Combining N-representability conditions on a budget: 11 electrons in 8 orbitals of the radical cation of biacetyl

C₄H₆O₂⁺, the radical cation of biacetyl (SMILES CC(=O)C(C)=O, with its heavy atoms numbered from the left). Bond lengths in Å: C2–O3, C4–O6 1.17; C2–C4 1.73. We keep 11 electrons in 8 localized ROHF/6-31G orbitals of the doublet, and freeze the other 34. Filled in the mean field: 1 = sp(O3), 2 = sp(O6), 3 = π(C2–O3), 4 = π(C4–O6), 5 = π′(C4–O6). Half filled: 6 = sp(C2) − p(O3) + sp(C4) + p(O6). Empty: 7 = π*(C4–O6), 8 = σ*(C2–C4).

H = Σ h_pq E_pq + ½ Σ (pq|rs)(E_pq E_rs − δ_qr E_ps), where E_pq = a_p†a_q + b_p†b_q, and a and b annihilate up and down electrons. Our bounds are for this finite model, defined by these rounded integrals, with h_pq = h_qp, (pq|rs) = (qp|rs) = (rs|pq) and all others zero. Repulsion integrals under 12 were replaced by their mean field. All energies are in millihartree.
h11 = −4432, h22 = −5260, h33 = −4132, h44 = −4761, h55 = −4755, h66 = −4007, h77 = −4004, h88 = −3542, h13 = 21, h14 = −7, h15 = 2, h16 = 2, h23 = 7, h24 = −21, h26 = 2, h34 = −73, h35 = −9, h36 = 73, h37 = 33, h38 = 191, h46 = −446, h48 = 148, h56 = −1, h57 = 532, h67 = −27, h68 = 210, h78 = −5
(11|11) = 900, (11|22) = 144, (11|33) = 585, (11|44) = 185, (11|55) = 164, (11|66) = 359, (11|77) = 185, (11|88) = 303, (22|22) = 900, (22|33) = 185, (22|44) = 585, (22|55) = 614, (22|66) = 359, (22|77) = 478, (22|88) = 303, (33|33) = 571, (33|44) = 241, (33|55) = 212, (33|66) = 382, (33|77) = 243, (33|88) = 394, (44|44) = 571, (44|55) = 539, (44|66) = 382, (44|77) = 483, (44|88) = 394, (55|55) = 608, (55|66) = 353, (55|77) = 528, (55|88) = 360, (66|66) = 374, (66|77) = 357, (66|88) = 401, (77|77) = 566, (77|88) = 426, (88|88) = 552
(13|13) = 66, (16|16) = 34, (18|18) = 12, (24|24) = 66, (25|25) = 72, (26|26) = 34, (27|27) = 47, (28|28) = 12, (34|34) = 20, (36|36) = 116, (38|38) = 60, (45|45) = 24, (46|46) = 116, (47|47) = 16, (48|48) = 60, (57|57) = 157, (68|68) = 94, (78|78) = 21
(11|34) = 40, (11|36) = −201, (11|37) = −17, (11|38) = −67, (11|46) = −71, (11|48) = −24, (11|57) = 20, (11|67) = 15, (11|68) = 113, (22|34) = 40, (22|36) = 71, (22|38) = −24, (22|46) = 201, (22|48) = −67, (22|57) = −207, (22|68) = −113, (33|36) = −116, (33|46) = −75, (33|48) = −17, (33|57) = 28, (33|68) = 102, (44|36) = 75, (44|38) = −17, (44|46) = 116, (44|57) = −81, (44|68) = −102, (55|34) = 13, (55|36) = 70, (55|38) = −22, (55|46) = 117, (55|57) = −108, (55|68) = −105, (77|34) = −13, (77|36) = 72, (77|37) = 12, (77|38) = −21, (77|46) = 36, (77|48) = 51, (77|57) = 15, (77|68) = −105, (88|34) = −41, (88|36) = 61, (88|38) = 45, (88|46) = −61, (88|48) = 45, (88|57) = 60
(13|14) = 12, (13|16) = −46, (13|18) = −25, (16|18) = 19, (23|24) = 12, (24|26) = 46, (24|28) = −25, (25|27) = −55, (26|28) = −19, (34|36) = −31, (34|38) = −20, (34|46) = 31, (34|48) = −20, (34|57) = −31, (36|38) = 49, (36|46) = 19, (36|48) = 14, (36|68) = −45, (38|46) = −14, (38|48) = −14, (38|68) = 33, (45|67) = −13, (45|78) = 12, (46|48) = −49, (46|57) = −100, (46|68) = −45, (48|57) = 67, (48|68) = −33, (67|78) = −12

What is the best lower bound on the energy E of the lowest doublet that we can find, if the conditions that we add to P, Q and G may cost 5000 in all? The variational 2-RDM (two-electron reduced density matrix) lower bound, or bootstrap, is a semidefinite program. Its unknowns are the one- and two-body moments (expectation values), and it minimizes ⟨H⟩ under conditions that the true state meets. The moments that it finds, the minimizer, need not be those of any state. They can be taken real, and averaged over spin rotations. For an open shell, averaging over rotations makes the program smaller but the bound weaker. We start with the sum rules ⟨N⟩ = 11, ⟨E_pq N⟩ = 11⟨E_pq⟩ and ⟨S²⟩ = ¾, and with ⟨O†O⟩ ≥ 0 for every O that removes two electrons (the P condition), adds two (Q) or moves one (G).

For orbital 1, say, α1 = a1†a1, β1 = b1†b1, α1′ = 1 − α1, n1 = E11, m1 = 2 − n1, S1 is its spin, and s1 and d1 project on single and double occupation. A configuration lists the number of electrons in each orbital. The upper bound comes from a truncated configuration-interaction (CI) trial state, here multireference CISD (up to two electrons moved from 22222100 or 22211210), at −30519.089. Its main configurations, with their weights rounded down, are 22222100 93.4%, 22211210 2.0%, 22220120 1.7%, 22211111 0.73%, 22212101 0.44%, 22122101 0.29%. We build several such states with the help of full CI, which is affordable here, and pick one with a small error. Full CI also guides the search, by showing how much is left to gain. Numbers are computed in floating point unless they are called proved. Proved bounds are rounded outwards. Unproved energies and gains can be off by 1 in their last digit, as we round them so that they add up. Working uses the printed numbers, an expectation value given without working uses the unrounded moments, and a 0 may be a small number rounded.

P, Q and G give −30531.105, which leaves a gap of 12.016. We show a few of the moments, rounded, in units of 10⁻⁴. We mostly pick ones that differ a lot from the trial state's, or that a test below depends on.
moment | meaning | trial state | minimizer
d8 | σ*(C2–C4) doubly occupied | 39 | 116
m3n8 | holes in π(C2–O3) times electrons in σ*(C2–C4) | 134 | 312
m4n8 | holes in π(C4–O6) times electrons in σ*(C2–C4) | 209 | 401
S4·S6 | spin correlation of π(C4–O6) and orbital 6 | 0 | −54
S5·S6 | spin correlation of π′(C4–O6) and orbital 6 | 3 | 103
S6·S8 | spin correlation of orbital 6 and σ*(C2–C4) | −67 | −100
E75² | a pair from π′(C4–O6) to π*(C4–O6) | −2492 | −2724
Against the trial state, the minimizer changes the terms of H that move no electrons by +16.56. Among the others, it saves most on moving a pair from π′(C4–O6) to π*(C4–O6) (−3.64), then an electron from π(C4–O6) to σ*(C2–C4) (−3.61), then two electrons from π(C4–O6) and π′(C4–O6) to π*(C4–O6) and σ*(C2–C4) (−3.55).

Erdahl's T1 condition is ⟨O†O + OO†⟩ ≥ 0 for any sum O of products of three annihilators. The three-body terms cancel. T2 is like T1, but for products of a creator followed by two annihilators. The negative eigenvalues of the whole T1 matrix, over spin orbitals, add up to −1634 in those units, with most weight on products of the orbitals 468 (17%), 368 (13%), 358 (9%) and 567 (9%). Those of T2 add up to −7020, led by 8†68 (7%), 8†48 (5%), 7†38 (4%) and 8†58 (4%).

To find the numbered tests, we scan thousands of simple inequalities at the minimizer, and pick a few that it breaks, favouring short ones with a large estimated gain.

(1) W = 3 S4·S8 + 2 S6·S8 vanishes unless σ*(C2–C4) has an unpaired electron. If only orbital 4 has one too, W ≥ −9/4, and if only 6 has, W ≥ −3/2. If both have, W is 5/4 in the quartet and −5/4 ± ½√7 in the doublets. So, rounding down, W ≥ −(21/8) s8.
⟨(21/8) s8 + 3 S4·S8 + 2 S6·S8⟩ = (21/8)(55) + 3(−67) + 2(−100) ≈ −257, which is impossible. The trial state gives 193. Mixing in 257/450 ≈ 57% of the trial state would repair it, so alone it can close at most that much of the gap.

(2) The spin of orbital 6 can couple to σ*(C2–C4) only while that holds one electron, and S6·S8 is −¾ in a singlet and ¼ in a triplet. So S6·S8 ≥ −¾ s8.
⟨¾ s8 + S6·S8⟩ = ¾(55) + (−100) ≈ −59, which is impossible. The trial state gives 69.

(3) X = α6 + α8 − α3′ − α4′ takes integer values, so X(X − 1) ≥ 0.
⟨½X(X − 1)⟩ = ⟨α3′ + α4′ + α3′α4′ − α3′α6 − α3′α8 − α4′α6 − α4′α8 + α6α8⟩ = 100 + 237 + 53 − 82 − 80 − 198 − 123 + 41 = −52, which is impossible. The trial state gives 1.7.

(4) W = 3 S6·S8 + 2 S4·S8 vanishes unless σ*(C2–C4) has an unpaired electron. If only orbital 6 has one too, W ≥ −9/4, and if only 4 has, W ≥ −3/2. If both have, W is 5/4 in the quartet and −5/4 ± ½√7 in the doublets. So, rounding down, W ≥ −(21/8) s8.
⟨(21/8) s8 + 3 S6·S8 + 2 S4·S8⟩ = (21/8)(55) + 3(−100) + 2(−67) ≈ −290, which is impossible. The trial state gives 176.

Braces limit O to some orbitals. Three sets in braces give the orbitals for each of O's three factors. Doublet or quartet limits O to that spin.
A condition's cost is its number of Lagrange multipliers: one for an equation or inequality, and r(r + 1)/2 for each spin block with r rows, which makes 6304 for P, Q and G. Its least eigenvalue is that of its matrix at the current minimizer, in the moments' units, with a row for each distinct product of operators. Its gain is the rise in the bound when we add it and solve again.
These are the candidates, each tried on its own. Some come from the tests. The others are of types drawn at random, with any orbitals picked from many choices for a large estimated gain, at this minimizer or at the one with another candidate added.
condition | cost | least eigenvalue | gain
(a) (3) alone | 1 | – | 1.361
(b) (1) alone | 1 | – | 0.900
(c) quartet T2 on {3,4,5,6,7,8}†{3,6,8}{4,6,8} | 666 | −87 | 3.603
(d) T1 on {3,4,6,7,8} | 875 | −66 | 4.660
(e) T1 on {5,7}{3,4,6,7}{3,4,5,6,8} | 1264 | −100 | 1.944
(f) quartet T1 | 1596 | −49 | 1.992
(g) T1 on {3,4,5,6,7,8} | 2695 | −104 | 5.750
(h) T2 on {3,4,5,7,8}†{3,6,8}{4,6,8} | 2950 | −83 | 4.546

Do the gains add? We try some pairs.
conditions | cost | sum of their gains | gain together
(a) and (e) | 1265 | 3.305 | 2.521
(a) and (f) | 1597 | 3.353 | 2.358
(a) and (h) | 2951 | 5.907 | 4.767
(b) and (d) | 876 | 5.560 | 4.691
(b) and (g) | 2696 | 6.650 | 5.751
(c) and (d) | 1541 | 8.263 | 5.748
(c) and (e) | 1930 | 5.547 | 4.296
(c) and (g) | 3361 | 9.353 | 6.424
(c) and (h) | 3616 | 8.149 | 4.786
(d) and (e) | 2139 | 6.604 | 5.400
(e) and (h) | 4214 | 6.490 | 4.956
(f) and (h) | 4546 | 6.538 | 4.546
Of these pairs, (c) and (h) overlap most, by 3.363. No pair gains much more than its parts.

These are all the combinations that fit the budget and leave no room for another candidate.
conditions | cost | sum of their gains | gain together
(a), (b), (c), (d), (e) and (f) | 4403 | 14.460 | 6.281
(a), (b), (c), (d) and (g) | 4238 | 16.274 | 6.604
(a), (b), (c), (d) and (h) | 4493 | 15.070 | 6.066
(a), (b), (c), (e) and (g) | 4627 | 13.558 | 6.604
(a), (b), (c), (e) and (h) | 4882 | 12.354 | 5.358
(a), (b), (c), (f) and (g) | 4959 | 13.606 | 6.605
(a), (b), (d), (e) and (g) | 4836 | 14.615 | 6.053
(a), (b), (f) and (h) | 4548 | 8.799 | 4.768
We keep (a), (b), (c), (f) and (g). Adding up the separate gains would have chosen (a), (b), (c), (d) and (g), and lost 0.001.

The gap is now 5.411. What is still wrong with the minimizer? The unit is now 10⁻⁵.
moment | meaning | trial state | minimizer
m3 | holes in π(C2–O3) | 1019 | 1729
m3n8 | holes in π(C2–O3) times electrons in σ*(C2–C4) | 1344 | 2157
S4·S6 | spin correlation of π(C4–O6) and orbital 6 | 4 | −188
S5·S6 | spin correlation of π′(C4–O6) and orbital 6 | 27 | 237
E64E75 | electrons from π(C4–O6) to orbital 6 and from π′(C4–O6) to π*(C4–O6) | 19527 | 20916
Against the trial state, the minimizer changes the terms of H that move no electrons by +9.62. Among the others, it saves most on moving two electrons from π(C4–O6) and π′(C4–O6) to orbital 6 and π*(C4–O6) (−2.78), then two electrons from π(C4–O6) and π′(C4–O6) to π*(C4–O6) and σ*(C2–C4) (−2.54), then a pair from π′(C4–O6) to π*(C4–O6) (−1.68).

The negative eigenvalues of T1 add up to −360, led by 577 (33%), 188 (12%), 388 (7%) and 368 (6%). Those of T2 add up to −9642, led by 6†48 (6%), 5†57 (5%), 4†56 (3%) and 4†38 (3%).

(5) X = α6 + α8 − α1′ − α3′ − α4′ takes integer values, so X(X − 1) ≥ 0.
⟨½X(X − 1)⟩ = ⟨α1′ + α3′ + α4′ + α1′α3′ + α1′α4′ − α1′α6 − α1′α8 + α3′α4′ − α3′α6 − α3′α8 − α4′α6 − α4′α8 + α6α8⟩ = 31 + 865 + 2208 + 0 + 0 − 31 − 30 + 251 − 715 − 562 − 1896 − 916 + 766 = −29, which is impossible. The trial state gives 13.4.

(6) Let T = S5 + S7, the spin of π′(C4–O6) and π*(C4–O6), and R = S − T. They must couple to spin ½, so T·S = ½(S² + T² − R²) is 0 if T² = 0, and otherwise has these ranges: T² = ¾, −¼ to ¾; T² = 2, −½ to 1. So T² − T·S ≥ 0.
⟨T·R⟩ = ⟨S1·S5 + S2·S5 + S3·S5 + S4·S5 + S5·S6 + S5·S8 + S1·S7 + S2·S7 + S3·S7 + S4·S7 + S6·S7 + S7·S8⟩ = 6 + 1 + 43 + (−53) + 237 + 16 + (−2) + 0 + 72 + 78 + (−193) + (−16) = 189
With T·S = T² + T·R, ⟨T² − T·S⟩ = ⟨−T·R⟩ = −189, which is impossible. The trial state gives 3.9.

T2′ extends T2 by letting each of its two squares add its own single annihilators, on any of the same orbitals, to O.
Leaving out each addition in turn would lose 0.180, 0.000, 0.551, 0.001 and 2.598. So (1) could now be dropped. For comparison, P, Q and G would leave 6.030 with all of T1 at a cost of 15792, or 1.150 with all of T2′ at a cost of 164856.

For the member of the multiplet with Sz = S, which S₊ annihilates, instead of the average over rotations, P, Q and G alone would cost 18200 and leave an energy gap of 4.272.

For the conditions that we kept, the Lagrange multipliers write H as a constant plus terms with nonnegative expectation values (a sum-of-squares certificate, too long to print). Rounding them and the trial state, checking in exact arithmetic and rounding the result outwards proves −30524.501 ≤ E ≤ −30519.088.
Evaluating the certificate in the trial state shows where the remaining gap is, rounded so as to add up: 0.196 in P, 0.803 in Q, 2.426 in G, 0.048 in (3), 0.545 in quartet T2 on {3,4,5,6,7,8}†{3,6,8}{4,6,8}, 0.059 in quartet T1 and 1.334 in T1 on {3,4,5,6,7,8}. The other condition has under 0.001. Full CI gives −30519.575, so 0.486 of the gap is the trial state's own error.